Finite-size gap criteria for a 5-state chain with a matrix-product ground state

On an infinite chain with the states |0⟩, |1⟩, |2⟩, |3⟩, |4⟩, Ω has amplitudes ⋯A(s₁)A(s₂)⋯, where
A(0) = [[2,0,0], [0,−2,−1], [0,1,−1]]
A(1) = [[0,3,0], [1,0,0], [−2,0,0]]
A(2) = [[1,0,0], [0,0,2], [0,0,−1]]
A(3) = [[0,2,0], [−2,0,0], [1,0,0]]
A(4) = [[1,0,0], [0,0,1], [0,2,−1]]
In H = Σhᵢ, each h projects 2 adjacent sites on the kernel of their density matrix in Ω. Bound the bulk gap Δ.

All bounds are rounded outwards (lower ones down, upper ones up). The percentage after “at least” comes from the printed bounds, and is rounded down.

The entries of A(s₁)A(s₂) give the 2-site states that occur in Ω:
(1,1): 4|00⟩ + 2|02⟩ + 2|04⟩ + 3|11⟩ − 6|13⟩ + 2|20⟩ + |22⟩ + |24⟩ + 2|31⟩ − 4|33⟩ + 2|40⟩ + |42⟩ + |44⟩
(1,2): 6|01⟩ + 4|03⟩ − 6|10⟩ + 3|21⟩ + 2|23⟩ − 4|30⟩ + 3|41⟩ + 2|43⟩
(1,3): −3|10⟩ + 6|12⟩ + 3|14⟩ − 2|30⟩ + 4|32⟩ + 2|34⟩
(2,1): 3|03⟩ + 2|10⟩ + |12⟩ + |14⟩ − 4|21⟩ + 2|23⟩ − 4|30⟩ − 2|32⟩ − 2|34⟩ − 2|41⟩ + |43⟩
(2,2): 3|00⟩ − 2|04⟩ + 3|11⟩ + 2|13⟩ + 2|20⟩ + 4|24⟩ − 6|31⟩ − 4|33⟩ + |40⟩ + 2|44⟩
(2,3): 3|00⟩ − 3|02⟩ − |04⟩ − 2|20⟩ − 2|22⟩ − 2|24⟩ − |40⟩ − |42⟩ − |44⟩
(3,1): 3|01⟩ − 3|03⟩ − 4|10⟩ − 2|12⟩ − 2|14⟩ + 2|21⟩ − |23⟩ + 2|30⟩ + |32⟩ + |34⟩ + 4|41⟩ − 5|43⟩
(3,2): −3|00⟩ − 2|04⟩ − 6|11⟩ − 4|13⟩ − |20⟩ − 2|24⟩ + 3|31⟩ + 2|33⟩ − 5|40⟩ − 2|44⟩
(3,3): 3|02⟩ + 2|04⟩ + |20⟩ + |22⟩ + |24⟩ − |40⟩ + 5|42⟩ + 3|44⟩
They span 9 of 25 dimensions. Products of length 2 span all 3×3 matrices and 3 sites have exactly 9 zero-energy states. So on any longer stretch those differ only by their end indices, and Ω is the infinite chain's only one. The range of h is the orthogonal complement, spanned by these vectors:
|02⟩ − |04⟩ + |13⟩ + |20⟩ − |22⟩ − |24⟩ + |31⟩ − |33⟩; |00⟩ − |02⟩ − |11⟩ + |13⟩ + 2|20⟩ + |22⟩ + |31⟩; |04⟩ − |11⟩ − |13⟩ − 2|22⟩ + |24⟩ − |31⟩ + |33⟩ + |40⟩; |00⟩ − 2|11⟩ + |13⟩ − |20⟩ + |22⟩ + |24⟩ + |31⟩ − |33⟩ + |40⟩; 2|02⟩ + |11⟩ − 2|24⟩ − |31⟩ − |40⟩ − |42⟩; |00⟩ + |02⟩ − 2|04⟩ + |11⟩ + |24⟩ + |31⟩ + 2|33⟩; |00⟩ − 2|04⟩ − |11⟩ + |20⟩ + |22⟩ − |24⟩ + |33⟩ + 2|40⟩ + |42⟩; |04⟩ + |11⟩ + |22⟩ − |31⟩ − |40⟩ + |42⟩ − 3|44⟩
|03⟩ − |10⟩ − |14⟩ − |21⟩ + |30⟩ + |34⟩ − |41⟩; 2|23⟩ + |30⟩ + |32⟩ − |34⟩; |01⟩ + |03⟩ + |10⟩ + |12⟩ − |14⟩ + |21⟩ − |23⟩ − |41⟩ − |43⟩; |01⟩ − 2|03⟩ + |12⟩ − |32⟩ − |34⟩ + |43⟩; |01⟩ + |10⟩ − |12⟩ + |14⟩ + 2|32⟩ − |34⟩; |01⟩ + |10⟩ + |12⟩ − |14⟩ − |32⟩ + 2|34⟩; |12⟩ − 2|14⟩ − |21⟩ − |23⟩ + |41⟩ + |43⟩; |03⟩ + |10⟩ + |12⟩ + |14⟩ + |21⟩ + |23⟩ + |30⟩ − |32⟩ + |41⟩ − |43⟩

H² is H plus anticommutators, and only those of overlapping terms can be negative. Projectors obey {h₁,h₂} ≥ −c(h₁ + h₂), where c² is the largest eigenvalue x < 1 of h₁h₂. Its distinct blocks with such an x above 0:
On the 63 states connected to |000⟩ h₁ and h₂ have ranks 40 and 40; x = 0.770
On the 62 states connected to |001⟩ h₁ and h₂ have ranks 40 and 40; x = 0.745
So c ≤ 0.878: H² ≥ (1 − 2c)H has coefficient −0.756 and fails.

Finite-size criteria. Let εₘ be the least nonzero level of m consecutive terms. Here ε₃ ≥ 0.1309, so for weights wⱼ the translates of (Σwⱼhⱼ)² sum to at least ε₃(Σwⱼ)²H/3, by Cauchy–Schwarz. That sum counts the products of terms n apart with weight qₙ = Σwⱼwⱼ₊ₙ. Compared with q₁H², it lacks only products of commuting terms, which are ≥ 0, and h² = h bounds its excess.
Knabe's flat weights: w = (1, 1, 1), q = (3, 2, 1), so 2H² + H ≥ (3²/3)·0.1309H, which is empty unless ε₃ > 1/3.
Gosset and Mozgunov's j(m + 1 − j): w = (3, 4, 3), q = (34, 24, 9), so 24H² + 10H ≥ (10²/3)·0.1309H, which is empty unless ε₃ > 3/10.

The transfer map E(X) = ΣA(s)XA(s)ᵀ is [[6,13,0,0,0], [5,4,2,2,6], [−4,−2,2,1,−2], [−4,−2,1,2,−2], [5,5,−3,−3,3]] on X₁₁,X₂₂,X₂₃,X₃₂,X₃₃ and [[−4,1,−1,0], [4,−4,−4,0], [−1,0,−4,1], [−4,0,4,−4]] on X₁₂,X₁₃,X₂₁,X₃₁. From (x + 5)(x + 4)(x − 1)(x² + 7x + 4)(x⁴ − 16x³ − 6x² + 260x − 887) = 0 its top eigenvalue is λ = 15.55, with left eigenvector L = [[1,0,0], [0,1.379,0.06726], [0,0.06726,0.6380]] and right R = [[1,0,0], [0,0.7343,−0.5911], [0,−0.5911,0.9739]]. The next in modulus is −6.37, so the correlation length is 1.12.

One site has density matrix [[0.197,0,0.0843,0,0.119], [0,0.259,0,0.0178,0], [0.0843,0,0.169,0,0.119], [0,0.0178,0,0.222,0], [0.119,0,0.119,0,0.153]]. A single mode Σₓe^(ikx)(Oₓ − ⟨O⟩)Ω is orthogonal to Ω, so Δ is at most its energy f/S, where f and S are the Fourier sums over all x of ⟨O₀†HOₓ⟩ and of the connected Cₓ = ⟨O₀†Oₓ⟩. Cₓ and S come from unrounded values. The 9 best distinct bounds from the |s⟩⟨t|, with k the best multiple of π/2 or π/3 for each O:
O | ⟨O⟩ | C₀, C₁, C₂ | f | k | S | Δ ≤
|0⟩⟨2| | 0.0843 | 0.162, 0.0237, 0.00171 | 0.197 − 0.000985 cos k | 0 | 0.213 | 0.921
|0⟩⟨3| | 0 | 0.222, −0.0424, 0.0139 | 0.2528 − 0.02644 cos k | π | 0.3501 | 0.798
|1⟩⟨0| | 0 | 0.197, −0.0373, 0.0113 | 0.2010 − 0.01274 cos k | π | 0.3094 | 0.691
|1⟩⟨2| | 0 | 0.169, −0.0292, 0.0148 | 0.201 + 0.00825 cos k | π | 0.277 | 0.696
|1⟩⟨4| | 0 | 0.153, −0.0205, 0.00978 | 0.1585 + 0.02218 cos k | π | 0.2281 | 0.598
|2⟩⟨3| | 0 | 0.222, −0.0172, 0.00419 | 0.2504 + 0.004861 cos k | π | 0.2679 | 0.917
|3⟩⟨0| | 0 | 0.197, −0.0424, 0.0139 | 0.2174 − 0.03959 cos k | π | 0.3252 | 0.791
|3⟩⟨2| | 0 | 0.169, −0.0172, 0.00419 | 0.154 − 0.00122 cos k | π | 0.215 | 0.722
|4⟩⟨1| | 0 | 0.259, −0.0205, 0.00978 | 0.322 + 0.0368 cos k | π | 0.334 | 0.854
Optimizing a plane wave of one tensor B that replaces the A's on 1, 2, 3 sites (36, 180, 900 parameters, 6 s) gives Δ ≤ 0.120, 0.105, 0.104 at k = π.

The lower bounds from each length follow, but no length makes a finite-size criterion positive. A semidefinite program also looks for a γ for which H² − γH splits into positive m-term pieces and positive distant products, so Δ ≥ γ.
m | largest matrix | εₘ ≥ | unknowns in the program | γ | seconds
2 | 63 | 0.1223 | 72 | fails (≈ −0.37) | 0.06
3 | 313 | 0.1309 | – | not run | 0.09

So Δ ≤ 0.104, and none of these lower bounds is positive. The level ε₃ exceeds Δ by at least 25%.